Where Temple's bound loses for ¹Σg⁺, ³Σu⁺ and ¹Σu⁺ in HeH₄⁴⁺ (line, R = 2 bohr)

Two electrons move in the continuum around fixed nuclei: H(1), H(2), He, H(3) and H(4) lie on a line in that order, with spacing R, where R = 2. In atomic units Ĥ = h₁ + h₂ + 1/r₁₂, with h = −∇²/2 − 1/r_H(1) − 1/r_H(2) − 2/r_He − 1/r_H(3) − 1/r_H(4). Energies omit the nuclear repulsion, 2·1/2 + 2·2/2 + 1/4 + 2·2/4 + 2·1/6 + 1/8 ≈ 4.708. The point group is D∞h, of whose rotations about the z axis only multiples of 45° are used to sort the states. In each of the sectors ¹Σg⁺ (totally symmetric), ³Σu⁺ (transforming like z) and ¹Σu⁺, the levels are E₀ ≤ E₁ ≤ …, with each multiplet counted once. How is a trial function's residual spread over kinetic energy, and what does weighting it gain?

Bounds are rounded outwards (lower ones and ρ down, upper ones up), and gaps and percentages come from the printed numbers. Gaps, w and w·m are rounded up, and shares of ‖r‖² down.

Certified lower bounds on the levels of h include −3.509 (1σg), −2.346 (1σu), −2.184 (2σg), −1.692 (2σu), −1.598 (3σg) and −1.107 (3σu). Their sums bound the levels of Ĥ, as the repulsion is positive. Bazley's projection, 1/r₁₂ ≥ (Q r₁₂ Q)⁻¹ with Q spanned by the pairs of 32 orbitals, restores part of it:

sector | some low configurations without repulsion | Bazley's E₀ ≥ | Bazley's E₁ ≥
¹Σg⁺ | (1σg)² −7.018, 1σg 2σg −5.693, 1σg 3σg −5.107 | −6.017 | −5.230
³Σu⁺ | 1σg 1σu −5.855, 1σg 2σu −5.201, 1σg 3σu −4.616 | −5.406 | −4.874
¹Σu⁺ | 1σg 1σu −5.855, 1σg 2σu −5.201, 1σg 3σu −4.616 | −5.361 | −4.843

For a normalized ψ of K symmetrized correlated Gaussians, λ = ⟨Ĥ⟩ is an upper bound and r = (Ĥ − λ)ψ is the residual. If λ < ρ ≤ E₁, then (Ĥ − E₀)(Ĥ − ρ) ≥ 0, which gives Temple's E₀ ≥ λ − ‖r‖²/(ρ − λ). Even with half its kinetic energy, h is certified to stay above −6.8. So with T the electrons' kinetic energy and any s > 0, Ĥ + c ≥ (T + s)/2 for c = 13.6 + s/2. Dividing the product by Ĥ + c discounts the residual's short wavelengths, and gives the weighted bound E₀ ≥ λ − μ(ρ + c)/(ρ − λ) for a certified μ ≥ 2⟨r|(T + s)⁻¹|r⟩. Both norms are rounded up far enough to cover the rounding of λ.

Both norms come from m(t) = ⟨r|exp(−tT)|r⟩, in which kinetic energies above about 1/t are damped: ‖r‖² = m(0), and μ must be at least 2∫exp(−st)m(t)dt over t > 0. That integrand is convex, so trapezoids overestimate it, and any μ ≥ Σ w·m will do. The weight w is exp(−st) times the lengths of the intervals beside t, with 2/s for the unbounded one. Each sector's first table has m for several bases, and that sum for the largest, all rounded up. Its second compares some smaller bases' gaps with their error, estimated by the height δ of their λ above the best one.

¹Σg⁺ has ρ = −5.23, s = 5 and c = 16.1:

t | m, K = 16 | m, K = 64 | m, K = 256 | w | w·m
0 | 1.78 | 0.296 | 0.0528 | 1.00×10⁻⁶ | 5.28×10⁻⁸
1×10⁻⁶ | not computed | not computed | 0.00333 | 5.00×10⁻⁶ | 1.67×10⁻⁸
5×10⁻⁶ | not computed | not computed | 0.000736 | 1.90×10⁻⁵ | 1.40×10⁻⁸
2×10⁻⁵ | not computed | 0.0415 | 0.000268 | 9.50×10⁻⁵ | 2.55×10⁻⁸
0.0001 | 0.806 | 0.0161 | 0.000101 | 0.000480 | 4.85×10⁻⁸
0.0005 | 0.307 | 0.00511 | 3.35×10⁻⁵ | 0.00190 | 6.37×10⁻⁸
0.002 | 0.108 | 0.00173 | 1.17×10⁻⁵ | 0.00941 | 1.11×10⁻⁷
0.01 | 0.0295 | 0.000435 | 3.21×10⁻⁶ | 0.0457 | 1.47×10⁻⁷
0.05 | 0.00639 | 9.51×10⁻⁵ | 6.70×10⁻⁷ | 0.148 | 9.92×10⁻⁸
0.2 | 0.00128 | 1.60×10⁻⁵ | 8.61×10⁻⁸ | 0.203 | 1.75×10⁻⁸

The sum is at most 5.96×10⁻⁷. With μ = 5.96×10⁻⁷ and λ = −5.94576185 the gap is 5.96×10⁻⁷·10.87/0.71576185 ≤ 0.00000906, against Temple's 0.0528/0.71576185 ≤ 0.0738. So E₀ ∈ [−5.94577091, −5.94576185].

K | λ | δ | ‖r‖² | μ | Temple gap/δ | weighted gap/δ
1 | −5.593 | 0.353 | 7.15 | 0.478 | 56 | 41
2 | −5.839 | 0.107 | 6.44 | 0.163 | 99 | 27
4 | −5.899 | 0.0468 | 4.62 | 0.0732 | 148 | 25
8 | −5.934 | 0.0118 | 2.62 | 0.0184 | 315 | 24
16 | −5.9433 | 0.00246 | 1.78 | 0.00472 | 1014 | 29

³Σu⁺ has ρ = −4.874, s = 5 and c = 16.1:

t | m, K = 16 | m, K = 64 | m, K = 256 | w | w·m
0 | 1.26 | 0.351 | 0.0557 | 5.00×10⁻⁶ | 2.79×10⁻⁷
5×10⁻⁶ | not computed | not computed | 0.00252 | 2.00×10⁻⁵ | 5.04×10⁻⁸
2×10⁻⁵ | not computed | not computed | 0.00103 | 9.50×10⁻⁵ | 9.79×10⁻⁸
0.0001 | not computed | 0.0380 | 0.000363 | 0.000480 | 1.75×10⁻⁷
0.0005 | 0.299 | 0.0136 | 0.000125 | 0.00190 | 2.38×10⁻⁷
0.002 | 0.166 | 0.00476 | 4.64×10⁻⁵ | 0.00941 | 4.37×10⁻⁷
0.01 | 0.0658 | 0.00136 | 1.36×10⁻⁵ | 0.0457 | 6.22×10⁻⁷
0.05 | 0.0169 | 0.000325 | 2.97×10⁻⁶ | 0.148 | 4.40×10⁻⁷
0.2 | 0.00362 | 5.68×10⁻⁵ | 3.94×10⁻⁷ | 0.203 | 8.00×10⁻⁸

The sum is at most 2.42×10⁻⁶. With μ = 2.42×10⁻⁶ and λ = −5.3977497 the gap is 2.42×10⁻⁶·11.226/0.5237497 ≤ 0.0000519, against Temple's 0.0557/0.5237497 ≤ 0.107. So E₀ ∈ [−5.3978016, −5.3977497].

K | λ | δ | ‖r‖² | μ | Temple gap/δ | weighted gap/δ
1 | −4.998 | 0.400 | 4.75 | 0.416 | 96 | 94
2 | −5.242 | 0.156 | 4.86 | 0.175 | 85 | 34
4 | −5.331 | 0.0667 | 3.51 | 0.0655 | 115 | 24
8 | −5.374 | 0.0237 | 2.95 | 0.0357 | 249 | 34
64 | −5.39764 | 0.000110 | 0.351 | 0.000246 | 6094 | 48

¹Σu⁺ has ρ = −4.843, s = 5 and c = 16.1:

t | m, K = 16 | m, K = 64 | m, K = 256 | w | w·m
0 | 1.66 | 0.300 | 0.0625 | 5.00×10⁻⁶ | 3.13×10⁻⁷
5×10⁻⁶ | not computed | not computed | 0.00329 | 2.00×10⁻⁵ | 6.58×10⁻⁸
2×10⁻⁵ | not computed | not computed | 0.00126 | 9.50×10⁻⁵ | 1.20×10⁻⁷
0.0001 | not computed | 0.0381 | 0.000379 | 0.000480 | 1.82×10⁻⁷
0.0005 | 0.437 | 0.0142 | 0.000128 | 0.00190 | 2.44×10⁻⁷
0.002 | 0.198 | 0.00523 | 4.84×10⁻⁵ | 0.00941 | 4.56×10⁻⁷
0.01 | 0.0735 | 0.00152 | 1.43×10⁻⁵ | 0.0457 | 6.54×10⁻⁷
0.05 | 0.0189 | 0.000368 | 2.86×10⁻⁶ | 0.148 | 4.24×10⁻⁷
0.2 | 0.00451 | 6.22×10⁻⁵ | 3.93×10⁻⁷ | 0.203 | 7.98×10⁻⁸

The sum is at most 2.54×10⁻⁶. With μ = 2.54×10⁻⁶ and λ = −5.3472842 the gap is 2.54×10⁻⁶·11.257/0.5042842 ≤ 0.0000567, against Temple's 0.0625/0.5042842 ≤ 0.124. So E₀ ∈ [−5.3473409, −5.3472842].

K | λ | δ | ‖r‖² | μ | Temple gap/δ | weighted gap/δ
1 | −4.950 | 0.397 | 5.23 | 0.434 | 123 | 115
2 | −5.193 | 0.154 | 5.11 | 0.173 | 95 | 36
4 | −5.285 | 0.0623 | 3.66 | 0.0648 | 133 | 26
8 | −5.323 | 0.0243 | 2.61 | 0.0317 | 224 | 31
64 | −5.34716 | 0.000124 | 0.300 | 0.000262 | 4799 | 47

At most 2.72 m(t) of ‖r‖² can lie at kinetic energies T < 1/t, so the rest lies higher. That share is shown for the largest basis, using a lower bound on its ‖r‖². The table also gives the factors by which the error and the two norms fall as K grows, and the enclosure's width relative to the ionization energy (the ion's ground energy, from a separate trial function, less this level's upper bound: −3.508 + 5.945 = 2.437 for ¹Σg⁺, −3.508 + 5.397 = 1.889 for ³Σu⁺, −3.508 + 5.347 = 1.839 for ¹Σu⁺).

sector | share of ‖r‖² | K | δ falls by | μ by | ‖r‖² by | width | seconds for the largest basis
¹Σg⁺ | 1 − 2.72·0.00333/0.0527 ≥ 82% at T > 1000000 | 4 → 16 | 19 | 16 | 2.6 | 0.00037% | 46
³Σu⁺ | 1 − 2.72·0.00252/0.0556 ≥ 87% at T > 200000 | 4 → 64 | 606 | 266 | 10 | 0.0027% | 44
¹Σu⁺ | 1 − 2.72·0.00329/0.0623 ≥ 85% at T > 200000 | 4 → 64 | 502 | 247 | 12 | 0.0031% | 44